Temple's bound with a proved gap for an 11-site piece of the triangular lattice in the Hubbard model

The sites, with one orbital each, lie on a triangular grid:

 1   2
   3   4   5   6
     7       8
   9  10  11

The 16 nearest-neighbour bonds are 1–2–3–4–5–6, 9–10–11, 1–3, 2–4, 3–7, 4–7, 5–8, 6–8, 7–9, 7–10 and 8–11. The Hamiltonian is H = −t Σ hᵢⱼ + U Σ nᵢ↑nᵢ↓, where hᵢⱼ = Σσ (c†ᵢσ cⱼσ + h.c.) hops along a bond. Here t = 1 and U = 4, so energies are in units of t.

With five electrons and total spin 1/2, this finite lattice model has 5,445 multiplets, with energies E₀ ≤ E₁ ≤ …. We bound E₀ from both sides, using only products of the Hamiltonian with vectors.

Bounds are rounded outwards: lower ones (including Temple's ρ) down, and upper ones (the mean energies) up. Differences and percentages come from the printed numbers.

Temple's inequality says that a state with mean energy m and variance σ² gives E₀ ≥ m − σ²/(ρ − m), provided that m < ρ ≤ E₁. It follows from ⟨(H − E₀)(H − ρ)⟩ ≥ 0. A Ritz value for E₁ is an upper bound, so it can't serve as ρ. But the repulsion is positive, so no level Eⱼ falls as U grows, and at U = 0 all are known. The one-electron levels are −3.2214, −2.1900, −1.9292, −0.7367, 0, 0.5796, 1 (twice), 1.6281, 1.7238 and 2.1457. Listing their occupations from the lowest up, the free doublets begin:

level | occupations | energy
E₀ | 221 | −12.7520
E₁ | 212 | −12.4912
E₂ | 2201 | −11.5595
E₃ | 122 | −11.4598
E₄–E₅ | 2111 | −11.2987
E₆ | 2021 | −11.0379
E₇ | 22001 | −10.8228

The free E₁ gives ρ = −12.492, but at U = 4 the best trial state has m = −11.2403527, which is above it. So start from E₇ ≥ −10.823 and raise U in steps, with the start and the steps planned from the numerical low spectrum up to the final U. Eⱼ ≥ x means that at most j levels lie below x, so finding i of them in a window under x leaves at most j − i below the window, there and at all larger U. Residuals verify each value to 10⁻⁴ (0.1 s in all, without the planning).

U | known | eigenvalues found below that | conclusion
0.35 | E₇ ≥ −10.823 | −10.8260 | E₆ ≥ −10.827
0.9 | E₆ ≥ −10.827 | −10.8333, −10.8740, −10.9944, −11.0865 | E₂ ≥ −11.087
3.4 | E₂ ≥ −11.087 | −11.11292 | E₁ ≥ −11.114

So ρ = −11.114 is valid at U = 4, whereas such a chain from E₄ or E₆ is estimated to end near −11.45 or −11.32. The trial states are Lanczos vectors grown from the free ground doublet, which has Σ⟨nᵢ↑nᵢ↓⟩ = 0.019 + 0.050 + 0.085 + 0.051 + 0.077 + 0.058 + 0.057 + 0.113 + 0.011 + 0.027 + 0.018 = 0.566, and so m ≈ −12.7520 + 4×0.566. The tridiagonal matrix begins with −10.49, −1.75, 3.14, −0.84, −0.38 on its diagonal and 2.51, 3.16, 6.27, 4.41 beside it. Lehmann's bound is Temple's for the vector of the same Krylov space that makes it highest. Widths are shares of the 0.753 that m gains in all.

Lanczos steps | m ≥ E₀ | σ² | ρ − m | Temple | width | Lehmann | width
0 | −10.487 | 6.31 | −0.627 | no bound | – | no bound | –
1 | −11.1582 | 0.664 | 0.0442 | −26.2 | 1998% | −25.7 | 1931%
2 | −11.2076 | 0.144 | 0.0936 | −12.75 | 205% | −12.48 | 169%
3 | −11.2269 | 0.0500 | 0.1129 | −11.67 | 59% | −11.55 | 43%
4 | −11.2330 | 0.0199 | 0.1190 | −11.41 | 24% | −11.34 | 14%
6 | −11.236 | 0.00662 | 0.122 | −11.291 | 7.3% | −11.261 | 3.3%
8 | −11.2379 | 0.00369 | 0.1239 | −11.268 | 4.0% | −11.2470 | 1.2%
10 | −11.2390 | 0.00290 | 0.1250 | −11.263 | 3.2% | −11.2437 | 0.62%
12 | −11.2397 | 0.00177 | 0.1257 | −11.254 | 1.9% | −11.2424 | 0.36%
15 | −11.24026 | 0.000355 | 0.12626 | −11.2431 | 0.38% | −11.24113 | 0.12%
20 | −11.2403527 | 0.0000079 | 0.1263527 | −11.240416 | 0.0084% | −11.240387 | 0.0046%

Taking E₀ ≈ −11.2403527, after four steps the upper bound is off by 0.0074 and Temple's by 0.17. The inequality allows the admixed states to sit at ρ, 0.126 above E₀, while their typical excitation energy σ²/(m − E₀) is 0.0199/0.0074 ≈ 2.7. The numerical E₁ ≈ −10.959 in place of ρ would narrow Temple's last bracket by a factor of 2.23. Temple's last bound is −11.240416, and Lehmann's best gives −11.240387 ≤ E₀ ≤ −11.2403527. This doublet is nondegenerate, with the next at least 0.1263527 higher.